Do 5fσ and 6hσ cross in NaLi¹³⁺?

An electron in ℝ³ has H = −½Δ − 11/r_A − 3/r_B in atomic units, with A and B fixed R apart. In ξ = (r_A+r_B)/R and η = (r_B−r_A)/R, the level 5fσ has axial angular momentum m = 0, one node in ξ and 3 nodes in η, and 6hσ has m = 0, no node in ξ and 5 nodes in η (the names are those of the united atom). Are their energies E(R) ever equal?

Bounds are rounded outwards (lower ones down, upper ones up). The column "apart by at least" and the percentage come from the printed bounds.

5fσ starts from charge 14's 5f as −98/25 − 0.3285R². 2sσ, 3pσ, 4dσ and 5fσ never cross, so at large R they end at −121/8 (n = 2 on A), −121/18 (n = 3 on A), −121/32 (n = 4 on A) and −121/50 (n = 5 on A), 5fσ with parabolic numbers n₁ = 1, n₂ = 3. There it is about −121/50 − 3/R − 45/(11R²).
6hσ starts from charge 14's 6h as −49/18 − 0.04653R². The levels 1sσ, 2pσ, … differ only in η nodes and never cross. At large R the first 5 go to A's n = 1 to 4 and B's n = 1, so 6hσ ends at −121/50 on A, with n = 5 and parabolic numbers n₁ = 0, n₂ = 4. There it is about −121/50 − 3/R − 90/(11R²).
These series put 5fσ lower at small R and 6hσ lower at large R.

With E = −2p²/R², 2r_Ar_B(H−E) is the sum of X = −∂(ξ²−1)∂ + p²(ξ²−1) − 14Rξ on ξ > 1 and Y = −∂(1−η²)∂ + p²(1−η²) − 8Rη on |η| < 1. 5fσ pairs X's second eigenvalue α with Y's fourth β, and 6hσ the lowest with the sixth. As α + β grows with p and vanishes at the level, a level is above a trial energy exactly when its α + β > 0 there. On Laguerre and Legendre series, X and Y are diagonal plus a sum of squares. Dropping the squares beyond a cut gives exact floors under α and β, and zeroing the coefficients beyond it gives ceilings.
At R = 3 and p = 4.1, 5fσ has α ≤ −28.7 and β ≤ 26.3, so α + β ≤ −2.4; 6hσ has α ≥ −39.6 and β ≥ 40.7, so α + β ≥ 1.1. So 5fσ < −2(4.1/3)² < 6hσ.
At R = 4 and p = 5.5, 5fσ has α ≥ −34.1 and β ≥ 36.9, so α + β ≥ 2.8; 6hσ has α ≤ −50.1 and β ≤ 49.5, so α + β ≤ −0.6. So 6hσ < −2(5.5/4)² < 5fσ.
Hence they cross between 3 and 4. At 4, cuts at N Laguerre and L Legendre terms give:
N | L | 6hσ | 5fσ | apart by at least | time
3 | 7 | [−7.39, −3.20] | [−4.98, −3.44] | overlap | 20 ms
3 | 9 | [−4.15, −3.76] | [−3.64, −3.50] | 0.12 | 20 ms
4 | 11 | [−3.926, −3.878] | [−3.532, −3.527] | 0.346 | 20 ms
4 | 13 | [−3.887, −3.885] | [−3.529, −3.528] | 0.356 | 20 ms

Bisecting [3, 4], with cuts that enclose each level to 1/30 of their difference before rounding:
R | 5fσ | 6hσ | lower | N, L (each the larger of the two levels')
3.5 | [−3.7683, −3.7682] | [−3.7758, −3.7755] | 6hσ | 5, 13
3.2 | [−3.94, −3.93] | [−3.65, −3.63] | 5fσ | 4, 12
3.4 | [−3.823, −3.821] | [−3.738, −3.735] | 5fσ | 4, 12
3.45 | [−3.796, −3.794] | [−3.757, −3.756] | 5fσ | 4, 13
3.48 | [−3.779, −3.778] | [−3.769, −3.768] | 5fσ | 5, 13
3.49 | [−3.7735, −3.7734] | [−3.7719, −3.7718] | 5fσ | 5, 14
A crossing lies in [3.49, 3.5], a range of 0.29%. The product RE falls as R grows, by the virial theorem, so the energy there is between 3.5×(−3.7683)/3.49 ≥ −3.780 and 3.49×(−3.7734)/3.5 ≤ −3.762, using long cuts for 5fσ's floor at 3.5 and its ceiling at 3.49.

There, uncertified, 5fσ has kinetic energy 1.94, ⟨ξ⟩ = 1.39 and ⟨η⟩ = −0.52 in its eigenfunctions of X and Y, and 6hσ has 5.07, 1.19 and −0.20, so the slopes differ by 3.13/3.49 ≈ 0.90. Both have m = 0, yet the non-crossing rule fails, because α is a further conserved quantity: about −31.3 for 5fσ and −44.7 for 6hσ.

Since RE falls, on a stretch [x, y] the difference 5fσ − 6hσ is at least (y × 5fσ's floor at y − x × 6hσ's ceiling at x)/y:
on [7.5, 8], (7.5×3.08 − 8×2.86)/8 ≥ 0.0275;
on [6.83, 7.5], (6.83×3.23 − 7.5×2.9)/7.5 ≥ 0.0414;
on [5.9, 6.83], (5.9×3.49 − 6.83×2.95)/6.83 ≥ 0.0647;
on [4.7, 5.9], (4.7×3.83 − 5.9×3.05)/5.9 ≥ 0.00101;
on [4, 4.7], (4×3.88 − 4.7×3.28)/4.7 ≥ 0.0221.
That excludes a crossing from 4 to 8.